Rydberg blockade on a 9×5 array, at detuning Δ = 1

45 atoms sit on a square grid of spacing 1:
  1  2  3  4  5
  6  7  8  9 10
 11 12 13 14 15
 16 17 18 19 20
 21 22 23 24 25
 26 27 28 29 30
 31 32 33 34 35
 36 37 38 39 40
 41 42 43 44 45
A radius of 1.6 blockades 140 pairs. No such pair may be doubly excited. In units of half the Rabi frequency, H = −Σ σˣᵢ − Δk on the allowed configurations, where k counts excited atoms and Δ = 1. Bound the lowest energy E₀.

Bounds, including those on Hψ/ψ, ⟨k⟩ and the cliques' levels, are rounded outwards (lower ones down, upper ones up). Widths come from the printed bounds.

Keeping the blockade only inside the cliques {1,2,6,7}, {3,4,8,9}, {5}, {10,14,15}, {11,12,16,17}, {13,18}, {19,20,24,25}, {21}, {22,23,27,28}, {26,31}, {29,30,34,35}, {32,33,37,38}, {36,41,42}, {39,40,44,45}, {43} enlarges the space, which can only lower the energy. Each clique is then a superatom whose drive grows as √size, with lowest level −(1 + √(1 + 4×4))/2 > −2.562, −(1 + √(1 + 4×3))/2 > −2.303, −(1 + √(1 + 4×2))/2 = −2 and −(1 + √(1 + 4×1))/2 > −1.619, so E₀ ≥ −8×2.562 − 2×2.303 − 2×2 − 3×1.619 = −33.959. Keeping it inside the larger parts {1…22} and {23…45}, with 2385 and 3393 states, certified diagonalization gives E₀ ≥ −13.037 − 13.983 = −27.02.

Off-diagonal elements are ≤ 0, so E₀ ≥ min Hψ/ψ for any ψ > 0 (Barta). The N(k) configurations with k excitations leave at most F(k) atoms free to be excited. Take ψ = 0.77ᵏ. Then Hψ/ψ (last column) is lowest for an excited set that leaves the most free:
k | N | F | −k/0.77 − k − 0.77F ≥
0 | 1 | 45 | −34.65
1 | 45 | 41 | −33.87
2 | 850 | 37 | −33.09
3 | 8842 | 35 | −33.85
4 | 55,934 | 31 | −33.07
5 | 224,589 | 27 | −32.29
6 | 581,544 | 25 | −33.05
7 | 972,011 | 21 | −32.27
8 | 1,042,167 | 17 | −31.48
9 | 711,867 | 15 | −32.24
10 | 308,662 | 11 | −31.46
11 | 84,019 | 9 | −32.22
12 | 13,893 | 5 | −31.44
13 | 1300 | 3 | −32.2
14 | 60 | 1 | −32.96
15 | 1 | 0 | −34.49
So this ψ gives E₀ ≥ −34.65. From above, ψ = 0.7ᵏ weights the rows by N×0.49ᵏ, mostly k = 3 (3.4%), k = 4 (10.6%), k = 5 (20.9%), k = 6 (26.5%), k = 7 (21.7%), k = 8 (11.4%) and k = 9 (3.8%). The unrounded weights give ⟨k⟩ ≥ 6.043339, so E₀ ≤ −(1 + 2/0.7)⟨k⟩ ≤ −23.31.

Now let ψ be any function of k. Barta gives E₀ ≥ −31.98 if every ratio r(k) = ψ(k+1)/ψ(k) has F(k)r(k) ≤ 31.98 − k − k/r(k−1). Rounding each down:
  r(0) = 31.98/45 → 0.7106
  r(1) = (31.98 − 1 − 1/0.7106)/41 → 0.7212
  r(2) = (31.98 − 2 − 2/0.7212)/37 → 0.7353
  r(3) = (31.98 − 3 − 3/0.7353)/35 → 0.7114
  then 0.7212, 0.7424, 0.7159, 0.7239, 0.7605, 0.743, 0.7746, 0.7532, 0.8095, 0.9735, 3.5989
and finally 31.98 − 15 − 15/3.5989 ≈ 13 ≥ 0. This is a tridiagonal eigenproblem with squared off-diagonals (k+1)F(k) = 45, 82, 111, 140, 155, 162, 175, 168, 153, 150, 121, 108, 65, 42, 15. Rayleigh's upper bound replaces F(k) by its mean (k+1)N(k+1)/N(k), giving 45, 75.6, 93.6, 101, 100, 93.2, 81.9, 68.6, 55.3, 43.4, 32.9, 23.8, 15.8, 9.05, 3.75.

Barta's and Rayleigh's bounds, each optimized separately, with parameters counted after symmetry and widths relative to the 8.42 that driving provably gains below −15:
  ψ(k), from the two tridiagonal eigenvalues (15 parameters): [−31.98, −23.42], 102%
The larger parts do better from below, and narrow that to [−27.02, −23.42], 43%.

Elsewhere ψ(k) gives [−9.42, −8.49] at Δ = −4, [−24.30, −18.28] at Δ = 0, [−41.56, −32.46] at Δ = 2 and [−300.77, −300.18] at Δ = 20. For large Δ the ends approach −15Δ − 15/Δ and −15Δ − 3.75/Δ.